Choosing N-representability conditions beyond P, Q and G: two C–N π bonds and two lone pairs of the molecule N#CON

The molecule CH₂N₂O (SMILES N#CON, with its heavy atoms numbered from the left). Its heavy atoms lie in the xy plane. Bond lengths in Å: N1–C 1.14. We keep 8 electrons in 7 localized RHF/6-31G orbitals, and freeze the other 22. Filled in the mean field: 1 = pz(O), 2 = sp(N1), 3 = πz(N1–C), 4 = π(N1–C). Empty: 5 = πz*(N1–C), 6 = π*(N1–C), 7 = outer sp(N1). Outer orbitals lie beyond the valence shells.

H = Σ h_pq E_pq + ½ Σ (pq|rs)(E_pq E_rs − δ_qr E_ps), where E_pq = a_p†a_q + b_p†b_q, and a and b annihilate up and down electrons. Our bounds are for this finite model, defined by these rounded integrals, with h_pq = h_qp, (pq|rs) = (qp|rs) = (rs|pq) and all others zero. Repulsion integrals under 2 were replaced by their mean field. All energies are in millihartree.
h11 = −2869, h22 = −3641, h33 = −3481, h44 = −3451, h55 = −3079, h66 = −3131, h77 = −2115, h13 = −37, h15 = 142, h24 = −2, h27 = 554, h35 = −239, h46 = −257, h67 = −2
(11|11) = 755, (11|22) = 199, (11|33) = 274, (11|44) = 277, (11|55) = 344, (11|66) = 313, (11|77) = 187, (22|22) = 763, (22|33) = 500, (22|44) = 480, (22|55) = 480, (22|66) = 504, (22|77) = 623, (33|33) = 535, (33|44) = 487, (33|55) = 523, (33|66) = 494, (33|77) = 430, (44|44) = 525, (44|55) = 483, (44|66) = 530, (44|77) = 415, (55|55) = 545, (55|66) = 508, (55|77) = 411, (66|66) = 558, (66|77) = 430, (77|77) = 548
(12|12) = 2, (13|13) = 8, (15|15) = 44, (16|16) = 3, (23|23) = 48, (24|24) = 43, (25|25) = 54, (26|26) = 59, (27|27) = 134, (34|34) = 21, (35|35) = 153, (36|36) = 16, (37|37) = 16, (45|45) = 15, (46|46) = 158, (47|47) = 14, (56|56) = 21, (57|57) = 15, (67|67) = 17
(11|13) = 12, (11|15) = 115, (11|27) = −12, (11|35) = −70, (11|46) = −67, (22|13) = −32, (22|15) = −55, (22|27) = −190, (22|35) = 168, (22|46) = 170, (33|13) = −7, (33|15) = −52, (33|27) = −91, (33|35) = 43, (33|46) = 37, (44|13) = −3, (44|15) = −43, (44|27) = −84, (44|35) = 24, (44|46) = 26, (55|13) = 3, (55|15) = −40, (55|27) = −94, (55|35) = 4, (55|46) = 5, (66|15) = −40, (66|27) = −103, (66|35) = 20, (66|46) = 21, (77|13) = −25, (77|15) = −45, (77|27) = −132, (77|35) = 129, (77|46) = 130
(12|23) = −9, (12|25) = −10, (12|57) = 2, (13|27) = 12, (13|35) = −32, (13|46) = −26, (14|36) = −3, (14|45) = −3, (15|27) = 14, (15|35) = −11, (15|46) = −11, (16|34) = −4, (16|56) = −4, (17|37) = −3, (17|57) = −3, (23|25) = 47, (23|37) = −6, (23|57) = −14, (24|26) = 47, (24|47) = −5, (24|67) = −14, (25|37) = −9, (25|57) = −14, (26|47) = −9, (26|67) = −16, (27|35) = −67, (27|46) = −68, (34|36) = 3, (34|56) = 19, (35|46) = 125, (36|45) = 15, (37|57) = 13, (47|67) = 13

How cheaply can we bound the energy E of the lowest singlet to within 0.4? The variational 2-RDM (two-electron reduced density matrix) lower bound, or bootstrap, is a semidefinite program. Its unknowns are the one- and two-body moments (expectation values), and it minimizes ⟨H⟩ under conditions that the true state meets. The moments that it finds, the minimizer, need not be those of any state. They can be taken real, and averaged over spin rotations and the changes of orbitals' signs that leave H unchanged. We start with the sum rules ⟨N⟩ = 8, ⟨E_pq N⟩ = 8⟨E_pq⟩ and ⟨S²⟩ = 0, and with ⟨O†O⟩ ≥ 0 for every O that removes two electrons (the P condition), adds two (Q) or moves one (G). At each step we try further conditions, going on to larger ones, up to a limit, if none gains much. We shortlist them by their results, and from that list keep the cheapest that meets the target, or else the cheapest that gains at least two thirds as much as the best.

For orbital 1, say, n1 = E11, m1 = 2 − n1, S1 is its spin, and z1, s1 and d1 project on zero, single and double occupation. A configuration lists the number of electrons in each orbital. The upper bound comes from a trial state, here the lowest singlet eigenvector, at −15780.814. Its main configurations, with their weights rounded down, are 2222000 93.5%, 2211110 2.0%, 2220020 1.5%, 2202200 1.4%, 2022002 0.24%, 2121011 0.19%. Numbers are computed in floating point unless they are called proved. Proved bounds are rounded outwards. Unproved energies and gains can be off by 1 in their last digit, as we round them so that they add up. Working uses the printed numbers, an expectation value given without working uses the unrounded moments, and a 0 may be a small number rounded.

Step 1. P, Q and G give −15786.006, which leaves a gap of 5.192. We show a few of the moments, rounded, in units of 10⁻⁴. We mostly pick ones that differ a lot from the trial state's, or that a test below depends on.
moment | meaning | trial state | minimizer
m2 | holes in sp(N1) | 159 | 169
z2 | sp(N1) empty | 57 | 77
m2m4 | holes in sp(N1) times holes in π(N1–C) | 34 | 149
n6n7 | electrons in π*(N1–C) times electrons in outer sp(N1) | 31 | 152
S2·S6 | spin correlation of sp(N1) and π*(N1–C) | 5 | 8
E64² | a pair from π(N1–C) to π*(N1–C) | −2480 | −2608
E53E64 | electrons from πz(N1–C) to πz*(N1–C) and from π(N1–C) to π*(N1–C) | −2753 | −2997
Against the trial state, the minimizer changes the terms of H that move no electrons by +8.36. Among the others, it saves most on moving two electrons from πz(N1–C) and π(N1–C) to πz*(N1–C) and π*(N1–C) (−6.41), then a pair from π(N1–C) to π*(N1–C) (−2.02).
With K = n5 + n6 + n7 electrons excited, ⟨K(K − 1)⟩/⟨K⟩ would be 1 for double excitations alone. It is 1.12 in the trial state and 1.48 in the minimizer, whose excitations come in larger bunches.

To find the numbered tests, we scan thousands of simple inequalities at the minimizer, and pick a few that it breaks, favouring short ones with a large estimated gain.

(1) W = 3 S2·S7 − S2·S6 vanishes unless sp(N1) has an unpaired electron. If only orbital 7 has one too, W ≥ −9/4, and if only 6 has, W ≥ −¼. If both have, W is ½ in the quartet and −½ ± ½√13 in the doublets. So, rounding down, W ≥ −(19/8) s2.
⟨(19/8) s2 + 3 S2·S7 − S2·S6⟩ = (19/8)(14) + 3(−20) − 8 ≈ −35, which is impossible. The trial state gives 13.5.

(2) An odd number of electrons in outer sp(N1) leaves a net spin. With Y = n7 − 1 and T = 2 S2 + S7, Y + 2Tz is odd, so its square is at least 1, and averaging over rotations gives 3Y² + 4T² ≥ 3.
⟨Y²⟩ = ⟨1 − n7 + 2 d7⟩ = 10000 − 130 + 2(36) = 9942
⟨T²⟩ = ⟨3 s2 + ¾ s7 + 4 S2·S7⟩ = 3(14) + ¾(57) + 4(−20) = 4.75
⟨3Y² + 4T² − 3⟩ = 3(9942) + 4(4.75) − 30000 = −155, which is impossible. The trial state gives 66. Mixing in 155/221 ≈ 70% of the trial state would repair it, so alone it can close at most that much of the gap.

Erdahl's T1 condition is ⟨O†O + OO†⟩ ≥ 0 for any sum O of products of three annihilators. The three-body terms cancel. T2 is like T1, but for products of a creator followed by two annihilators. T2′ extends T2 by letting each of its two squares add its own single annihilators, on any of the same orbitals, to O. Braces limit O to some orbitals. Three sets in braces give the orbitals for each of O's three factors. Doublet or quartet limits O to that spin. We can ask that a few orbitals have a positive reduced density matrix, with only the electron numbers and spins that the other orbitals can complete. Its higher moments are new unknowns, shared with any other condition on those orbitals.
A condition's cost is its number of Lagrange multipliers: one for an equation or inequality, and r(r + 1)/2 for each spin block with r rows, which makes 3724 for P, Q and G. Its least eigenvalue is that of its matrix at the current minimizer, in the moments' units, with a row for each distinct product of operators. Its gain is the rise in the bound when we add it and solve again. A density matrix has a row for each allowed state. Higher moments are chosen to make the least eigenvalue as large as possible, even where kept conditions share them.
To search for good orbitals for a type of condition, we estimate the gains of many choices, solve with up to three of the most promising, and list the best. Other candidates may just take the orbitals of a numbered test. In all we solve with 18 conditions, and list 9.
condition | cost | least eigenvalue | gain
(2) alone | 1 | – | 0.221
density matrix of {2,7} | 15 | −1.7 | 0.232
doublet T2 on {2,4}†{2}{6,7} | 36 | −24 | 0.164
quartet T1 on {1,2,3,5,7} | 55 | −2.3 | 0.011
T2′ on {2,7} | 81 | −6.9 | 0.232
density matrix of {2,6,7} | 105 | −1.1 | 0.355
density matrix of {2,4,7} | 105 | −1.3 | 0.322
(1) for every choice of orbitals | 210 | – | 0.223
quartet T2 on {2,4,6,7} | 300 | −37 | 0.744
We keep quartet T2 on {2,4,6,7}, and the gap falls to 4.448.

Step 2.
moment | meaning | trial state | minimizer
d6 | π*(N1–C) doubly occupied | 184 | 207
m2m3 | holes in sp(N1) times holes in πz(N1–C) | 32 | 118
S3·S4 | spin correlation of πz(N1–C) and π(N1–C) | −63 | −102
S5·S7 | spin correlation of πz*(N1–C) and outer sp(N1) | −6 | −27
E53E64 | electrons from πz(N1–C) to πz*(N1–C) and from π(N1–C) to π*(N1–C) | −2753 | −2969
⟨K(K − 1)⟩/⟨K⟩ is 1.32, against 1.12 in the trial state.

(3) The spin of outer sp(N1) can't pair fully with sp(N1) and πz*(N1–C) at once. They have spin j ≤ 1, and its product with a spin ½ is at least −(j + 1)/2. So S7·(S2 + S5) ≥ −s7.
⟨s7 + S2·S7 + S5·S7⟩ = 45 + (−25) + (−27) = −7, which is impossible. The trial state gives 9. So alone it can close at most 7/16 ≈ 44% of the gap.

(4) W = 8 S4·S6 + 5 S5·S6 vanishes unless π*(N1–C) has an unpaired electron. If only orbital 4 has one too, W ≥ −6, and if only 5 has, W ≥ −15/4. If both have, W is 13/4 in the quartet and −27/4 or ¼ in the doublets. So W ≥ −(27/4) s6.
⟨(27/4) s6 + 8 S4·S6 + 5 S5·S6⟩ = (27/4)(242) + 8(−159) + 5(−91) = −93.5, which is impossible. The trial state gives 36.

We solve with 37 conditions, and list 12. From a long list like this one we also drop some at random, but never the best of all.
condition | cost | least eigenvalue | gain
(3) alone | 1 | – | 0.016
T2′ on {1,3} | 81 | −1.5 | 0.010
quartet T1 on {1,2,3,4,6,7} | 210 | −2.4 | 0.007
(4) for every choice of orbitals | 210 | – | 0.073
T1 on {2,3,5,7} | 220 | −23 | 0.240
quartet T2 on {3,4,5,6} | 300 | −17 | 0.448
doublet T2 on {2,7}†{2,7}{3,5,6} | 300 | −24 | 0.263
T1 on {1,2,3,5,7} | 875 | −29 | 0.436
T2′ on {3,4,5,6}†{3,4}{5,6} | 956 | −24 | 0.429
quartet T2 on {1,2,3,5,7} | 1275 | −28 | 0.541
density matrices of {2,3,5,7} and {3,4,5,6} | 1804 | −0.83 | 1.282
quartet T2 on {2,3,5,7}†{2,4,5,6,7}{3,4,5,6,7} | 1830 | −27 | 0.783
We keep the density matrices of {2,3,5,7} and {3,4,5,6}, and the gap falls to 3.166.

Step 3.
moment | meaning | trial state | minimizer
m4 | holes in π(N1–C) | 569 | 602
n5 | electrons in πz*(N1–C) | 614 | 644
n6 | electrons in π*(N1–C) | 601 | 642
E53E64 | electrons from πz(N1–C) to πz*(N1–C) and from π(N1–C) to π*(N1–C) | −2753 | −2914
E72E53 | electrons from sp(N1) to outer sp(N1) and from πz(N1–C) to πz*(N1–C) | 895 | 1001

Occupation probabilities are only the diagonal of a density matrix: each pattern of up and down electrons on the orbitals gets a nonnegative probability.
We solve with 26 conditions, and list 12.
condition | cost | least eigenvalue | gain
occupation probabilities of {1,3,7} | 36 | 0.14 | 0.000
T2′ on {1,3,6} | 606 | −1.3 | 0.015
T1 on {2,4,5,6,7} | 875 | −3.1 | 0.080
density matrix of {2,4,6,7} | 902 | −0.16 | 0.323
quartet T2 on {2,3,5,7}†{2,4,5,6,7}{3,4,5,6,7} | 1830 | −1.3 | 0.038
T2 on {1,3,4,5,6}†{1,3}{1,5,6} | 1865 | −3.3 | 0.065
quartet T2 on {1,2,3,4,6}†{1,3,4,5,6,7}{2,3,4,5,6,7} | 5565 | −7.3 | 0.334
all of T1 | 6958 | −8.9 | 0.570
quartet T2 on {2,3,4,5,6,7}†{1,3,4,5,6,7}{2,3,4,5,6,7} | 8001 | −5.2 | 0.432
T2′ on {1,2,3,5,7} | 10455 | −10 | 0.165
T2 on {1,2,3,4,5,6,7}†{2,3,4,5}{1,2,3,4,5,6} | 30051 | −14 | 0.972
T2′ on {2,3,4,5,6,7} | 30201 | −23 | 1.805
The last addition has cut the gain of quartet T2 on {2,3,5,7}†{2,4,5,6,7}{3,4,5,6,7} from 0.783 to 0.038. We keep T2′ on {2,3,4,5,6,7}, and the gap falls to 1.361.

Step 4.
moment | meaning | trial state | minimizer
m1 | holes in pz(O) | 22 | 30
n5 | electrons in πz*(N1–C) | 614 | 639
n6 | electrons in π*(N1–C) | 601 | 621
E64² | a pair from π(N1–C) to π*(N1–C) | −2480 | −2510
E53E64 | electrons from πz(N1–C) to πz*(N1–C) and from π(N1–C) to π*(N1–C) | −2753 | −2824
Against the trial state, the minimizer changes the terms of H that move no electrons by +2.51. Among the others, it saves most on moving two electrons from πz(N1–C) and π(N1–C) to πz*(N1–C) and π*(N1–C) (−1.69).

We solve with 7 conditions, and list 6.
condition | cost | least eigenvalue | gain
quartet T1 | 630 | −1.2 | 0.009
density matrix of {1,3,4,5} | 902 | −0.04 | 0.043
quartet T2 on {1,3,5,7}†{1,3,4,5,6,7}{2,3,4,5,6,7} | 3570 | −2.7 | 0.043
all of T1 | 6958 | −2.2 | 0.018
doublet T2 on {1,3,4,5,6} | 7875 | −6.7 | 0.039
T2 on {1,2,3,4,5,6,7}†{2,3,4,5}{1,2,3,4,5,6} | 30051 | −3.3 | 0.086
We keep T2 on {1,2,3,4,5,6,7}†{2,3,4,5}{1,2,3,4,5,6}, and the gap falls to 1.275.

In one more step we solve with 4 conditions, but the one that we would keep narrows the gap by only 2%. We stop without it.

These four additions cost 62356, and fall short of the target. Leaving out each addition in turn would lose 0.000, 0.004, 0.919 and 0.086. For comparison, P, Q and G would leave 2.887 with all of T1 at a cost of 6958, or 0.703 with all of T2′ at a cost of 74781.

For the conditions that we kept, the Lagrange multipliers write H as a constant plus terms with nonnegative expectation values (a sum-of-squares certificate, too long to print). Rounding them and the trial state, checking in exact arithmetic and rounding the result outwards proves −15782.089 ≤ E ≤ −15780.813.
Evaluating the certificate in the trial state shows where the remaining gap is, rounded so as to add up: 0.012 in P, 0.044 in Q, 0.459 in G, 0.016 in the density matrices of {2,3,5,7} and {3,4,5,6}, 0.564 in T2′ on {2,3,4,5,6,7} and 0.180 in T2 on {1,2,3,4,5,6,7}†{2,3,4,5}{1,2,3,4,5,6}. The other condition has under 0.001.